Temple's inequality for a quadratic-plus-quartic potential on the line

(a) A particle on the line has H = −d²/dx² + V with V = x⁴ − x²/4 (ħ²/2m = 1). E₀ is its lowest energy. Enclose E₀ from the mean and variance of H in simple states, with a proved bound on the next level.
(b) As in (a), with V = 9x⁴ − x²/4.

Bounds are rounded outwards (lower ones down, upper ones up), and energy variances are rounded up. Gaps and percentages come from the rounded numbers as printed.

(a) The ground state has no node, so work among even states. By symmetry all formulas are written for x > 0.

Let E₁ be the next level in this sector. The harmonic potential V₀ = 9x²/4 has levels eₙ = (3/2)(4n + 1). Since
  V − V₀ + 8/5 = x⁴ − 5x²/2 + 8/5 = (x² − 5/4)² + 3/80 ≥ 0
min–max gives E₁ ≥ 15/2 − 8/5 = 59/10.

If E₁ ≥ ρ, then (H − E₀)(H − ρ) ≥ 0, so a state of mean energy η < ρ and variance σ² gives Temple's bounds η − σ²/(ρ − η) ≤ E₀ ≤ η. Take ρ = 59/10.

For ψ = φ = e^(−3x²/4), (H − 3/2)ψ = (x⁴ − 5x²/2)φ. Averaging over the normalized φ², ⟨xⁿ⁺²⟩/⟨xⁿ⟩ = (n + 1)/3, so ⟨x²⟩ = 1/3, ⟨x⁴⟩ = 1/3, ⟨x⁶⟩ = 5/9 and ⟨x⁸⟩ = 35/27. Then
  (ψ, (H − 3/2)ψ) = ⟨x⁴ − 5x²/2⟩ = 1/3 − 5/6 = −1/2
  ‖(H − 3/2)ψ‖² = ⟨x⁸ − 5x⁶ + 25x⁴/4⟩ = 35/27 − 25/9 + 25/12 = 65/108
so η = 3/2 − 1/2 = 1 and σ² = 65/108 − (1/2)² = 19/54. Thus E₀ ≥ 1 − (19/54)/(59/10 − 1) = 1228/1323 > 0.928.

So 0.928 ≤ E₀ ≤ 1.000, a gap of 7.3% of the zero-point energy (0.983). Numerically (uncertified) E₀ ≈ 0.9676. On the same scale the lower bound misses it by 4.0%, and the upper by 3.3%. With the numerical E₁ ≈ 7.142 for ρ, this state would give about 0.9427 (uncertified).

(b) The harmonic potential V₀ = 16x² has levels eₙ = 4(4n + 1). Since
  V − V₀ + 59/8 = 9x⁴ − 65x²/4 + 59/8 = 9(x² − 65/72)² + 23/576 ≥ 0
min–max gives E₁ ≥ 20 − 59/8 = 101/8.

Take ρ = 101/8.

For ψ = φ = e^(−3x²/2), (H − 3)ψ = (9x⁴ − 37x²/4)φ. Averaging over the normalized φ², ⟨xⁿ⁺²⟩/⟨xⁿ⟩ = (n + 1)/6, so ⟨x²⟩ = 1/6, ⟨x⁴⟩ = 1/12, ⟨x⁶⟩ = 5/72 and ⟨x⁸⟩ = 35/432. Then
  (ψ, (H − 3)ψ) = ⟨9x⁴ − 37x²/4⟩ = 3/4 − 37/24 = −19/24
  ‖(H − 3)ψ‖² = ⟨81x⁸ − 333x⁶/2 + 1369x⁴/16⟩ = 105/16 − 185/16 + 1369/192 = 409/192
so η = 3 − 19/24 = 53/24 and σ² = 409/192 − (19/24)² = 433/288. Thus E₀ ≥ 53/24 − (433/288)/(101/8 − 53/24) = 258/125 = 2.064.

For ψ = (1 + 9x²/8)φ with φ = e^(−9x²/4), (H − 2)ψ = (81x⁶/8 − 225x⁴/16 + 41x²/16 + 1/4)φ. Averaging over the normalized φ², ⟨xⁿ⁺²⟩/⟨xⁿ⟩ = (n + 1)/9, so ⟨x²⟩ = 1/9, ⟨x⁴⟩ = 1/27, ⟨x⁶⟩ = 5/243, ⟨x⁸⟩ = 35/2187, ⟨x¹⁰⟩ = 35/2187 and ⟨x¹²⟩ = 385/19683. Then
  ‖ψ‖² = ⟨81x⁴/64 + 9x²/4 + 1⟩ = 3/64 + 1/4 + 1 = 83/64
  (ψ, (H − 2)ψ) = ⟨729x⁸/64 − 729x⁶/128 − 1431x⁴/128 + 91x²/32 + 1/4⟩ = 35/192 − 15/128 − 53/128 + 91/288 + 1/4 = 125/576
  ‖(H − 2)ψ‖² = ⟨6561x¹²/64 − 18225x¹⁰/64 + 63909x⁸/256 − 8577x⁶/128 − 119x⁴/256 + 41x²/32 + 1/16⟩ = 385/192 − 875/192 + 9205/2304 − 4765/3456 − 119/6912 + 41/288 + 1/16 = 871/3456
so η = 2 + (125/576)/(83/64) = 1619/747 and σ² = (871/3456)/(83/64) − (125/747)² < 0.167. Thus E₀ ≥ 1619/747 − 0.167/(101/8 − 1619/747) > 2.1513.

So 2.1513 ≤ E₀ ≤ 2.1674, a gap of 0.75% of the zero-point energy (2.16). Numerically (uncertified) E₀ ≈ 2.16189. On the same scale the lower bounds 2.0640 and 2.1513 miss it by 4.5% and 0.49%, and the upper bounds 2.2084 and 2.1674 by 2.2% and 0.26%. With the numerical E₁ ≈ 15.36 for ρ, the last state would give about 2.15468 (uncertified).